The dipole moment μ_y of nitrosyl fluoride from energy bounds alone

Nitrosyl fluoride, FNO, lies in the yz plane, with z pointing from N to O and F on the +y side. It has F–N = 1.48 Å, N–O = 1.14 Å and ∠FNO = 111°. Ĥ is the Coulomb Hamiltonian of 18 electrons (6 more are frozen) in 11 orbitals: 4a′² 5a′² 6a′² 7a′² 8a′² 1a″² 9a′² 2a″² 10a′² of Hartree–Fock (RHF) in cc-pVDZ, and the lowest 2 of the 3 virtual combinations closest to the STO-3G space. Its rounded integrals define a finite-basis problem, not the continuum one. Energies are in mEh, with totals counted from E(RHF) = −228.634 Eh. The Fock levels are 4a′ −1700 (44% on O), 5a′ −1561 (74% on F), 6a′ −989 (47% on O), 7a′ −800 (45% on O), 8a′ −779, 1a″ −738, 9a′ −624 (85% on F), 2a″ −615 (74% on F), 10a′ −508 (39% on O), 3a″ 107 (58% on N) and 11a′ 267 (59% on N). Percentages are uncertified weights of orbitals on atoms and, below, of vectors in excitations i → a of the RHF determinant (only the largest are listed).

ψ is the lowest of 642 ¹A′ states (in Cs), and A is the dipole moment μ_y, Σqy over all charges q, about the centre of nuclear charge (in D). Operators are projected on these states. Enclose ⟨A⟩ in ψ from the concavity of the lowest energy of Ĥ + λA, using a sharp floor under the second level and these trial states, found anew at each λ in fixed orbitals: Ritz vectors in the Hartree–Fock determinant's Krylov spaces. Bounds are rounded outwards. Widths are taken from the printed bounds; other table entries, intermediate steps and diagnostics use unrounded values.

As exceptions, the worked example's bounds on ⟨A⟩, its δ, each λ* and ratios quoted in the text come from the printed numbers. The Ritz bound U is rounded up, and Temple's L down.

Shell by shell, RHF gives 1.658 (frozen electrons) + 2×1.229 (4a′) − 2×2.348 (5a′) + 2×1.457 (6a′) + 2×0.082 (7a′) + 2×2.065 (8a′) + 2×0.845 (1a″) − 2×2.956 (9a′) − 2×2.316 (2a″) + 2×0.401 (10a′) ≈ −1.42. A's spectrum lies between A₋ = −13.1 and A₊ = 23.4. With ψ as a trial state, the lowest ¹A′ level of Ĥ + λ(A + 1.4) obeys E₀(λ) ≤ E₀(0) + λ(⟨A⟩ + 1.4). So ⟨A⟩ is enclosed by a Ritz bound U ≥ E₀(0) and Temple's L = E − σ²/(β − E) ≤ E₀(±λ), where E and σ are a trial state's mean energy and spread. β is the second level (at λ = 0, 56% 2a″ → 3a″) rounded down, and is proved by an untimed Cholesky factorization after lifting the lowest state. λ is in mEh per D.

Krylov 6 (6 functions) has U = −110.24. At λ = 10, L = −109.711 − 24.375²/(193 + 109.711) ≈ −111.68, so ⟨A⟩ ≥ −1.4 + (−111.68 + 110.24)/10 ≈ −1.55. At λ = −10, L = −115.106 − 25.627²/(144 + 115.106) ≈ −117.65, so ⟨A⟩ ≤ −1.4 + (−110.24 + 117.65)/10 ≈ −0.65.
λ | E | σ | β | L | ⟨A⟩
−50 | −177.28 | 36.0 | 6 | −184.35 | ≤ 0.09
−20 | −124.29 | 27.5 | 114 | −127.48 | ≤ −0.53
−10 | −115.11 | 25.6 | 144 | −117.65 | ≤ −0.65
−5 | −112.13 | 24.7 | 158 | −114.39 | ≤ −0.57
−2 | −110.87 | 24.2 | 166 | −112.99 | ≤ −0.02
0 | −110.24 | 24.0 | 171 | −112.29 | –
2 | −109.79 | 23.9 | 176 | −111.79 | ≥ −2.18
5 | −109.44 | 23.8 | 183 | −111.38 | ≥ −1.63
10 | −109.71 | 24.4 | 193 | −111.68 | ≥ −1.55
20 | −113.50 | 27.8 | 210 | −115.89 | ≥ −1.69
50 | −150.62 | 50.5 | 207 | −157.76 | ≥ −2.36

Summed over excited states, the uncertified curvature −E₀″(0) is χ = 2×1.34²/431 (30% 10a′ → 11a′) + 2×1.08²/499 (49% 8a′ → 11a′) + 2×2.28²/625 (20% 10a′ → 11a′) + 2×1.19²/737 (17% 1a″ → 3a″) + … ≈ 0.0444. If the uncertainty δ = U − L(0) = 2.05 and χ stayed constant, ±λ would give a width of 2δ/λ + χλ, which is least, 0.85, at λ* = √(4.10/0.0444) ≈ 9.6. Of the actual 0.90, rounding aside, about 50% comes from curvature, 37% from the errors of L and the rest from the error of U. Upper bounds E cannot replace L: doing so at λ = ±0.1 would claim [−1.1325, −1.1281], and miss the true −1.1260.

For each trial space, trying round λ in a range set by λ*, the excitation gap and A's spread, and with the width in units of 0.296, the distance from RHF's −1.422 to the uncertified true −1.126:
trial | dimension | ms each | δ | λ* | best λ tried | lower | upper | width
RHF | 1 | <0.1 | 880 | 200 | 50, −20 | A₋ | A₊ | 120
Krylov 2 | 2 | 0.7 | 140 | 79 | ±50 | −6 | 9 | 51
Krylov 4 | 4 | 1 | 13 | 24 | ±20 | −2.3 | 0.3 | 8.8
Krylov 6 | 6 | 2 | 2.0 | 9.6 | ±10 | −1.55 | −0.65 | 3.0
Krylov 8 | 8 | 2 | 0.69 | 5.6 | ±5 | −1.38 | −0.87 | 1.7
Krylov 12 | 12 | 3 | 0.024 | 1.0 | ±1 | −1.173 | −1.079 | 0.32
Krylov 16 | 16 | 4 | 0.00039 | 0.13 | ±0.1 | −1.133 | −1.119 | 0.047

From Krylov 6 to Krylov 16, δ shrinks 5100-fold and the width 64-fold. The RHF value, −1.4224, is first excluded by Krylov 8, and Krylov 16 proves that correlation in this space raises ⟨A⟩ by 0.289 to 0.304 D. ⟨A⟩ is negative, as Krylov 6 is the first to prove. Of the uncertified shift, 0.296, changes of occupation (chiefly 1a″ −0.051, 2a″ −0.039, 10a′ −0.054, 3a″ +0.100 and 11a′ +0.087) supply 0.270. The other 0.026 is off-diagonal, A_pq times the density matrix, with its largest terms from 1a″–2a″ (2×2.82×(−0.0291) ≈ −0.16), 7a′–11a′ (2×1.67×0.0461 ≈ 0.15) and 10a′–11a′ (2×2.29×(−0.0304) ≈ −0.14).

Varying F–N, with new orbitals but λ kept near its best value above, Krylov 16 gives:
F–N | RHF value | β − U | δ | λ | lower | upper
1.30 Å | −0.35 | 376 | 9.1×10⁻⁵ | ±0.1 | −0.2118 | −0.2070
1.48 Å | −1.42 | 282 | 0.00039 | ±0.1 | −1.133 | −1.119
1.70 Å | −2.81 | 194 | 0.0065 | ±0.5 | −2.126 | −2.062
2.00 Å | −4.55 | 120 | 0.067 | ±0.5 | −3.16 | −2.81
2.40 Å | −6.52 | 64 | 0.066 | ±0.5 | −3.54 | −3.10

So ⟨A⟩ falls at each step up to 2.00 Å.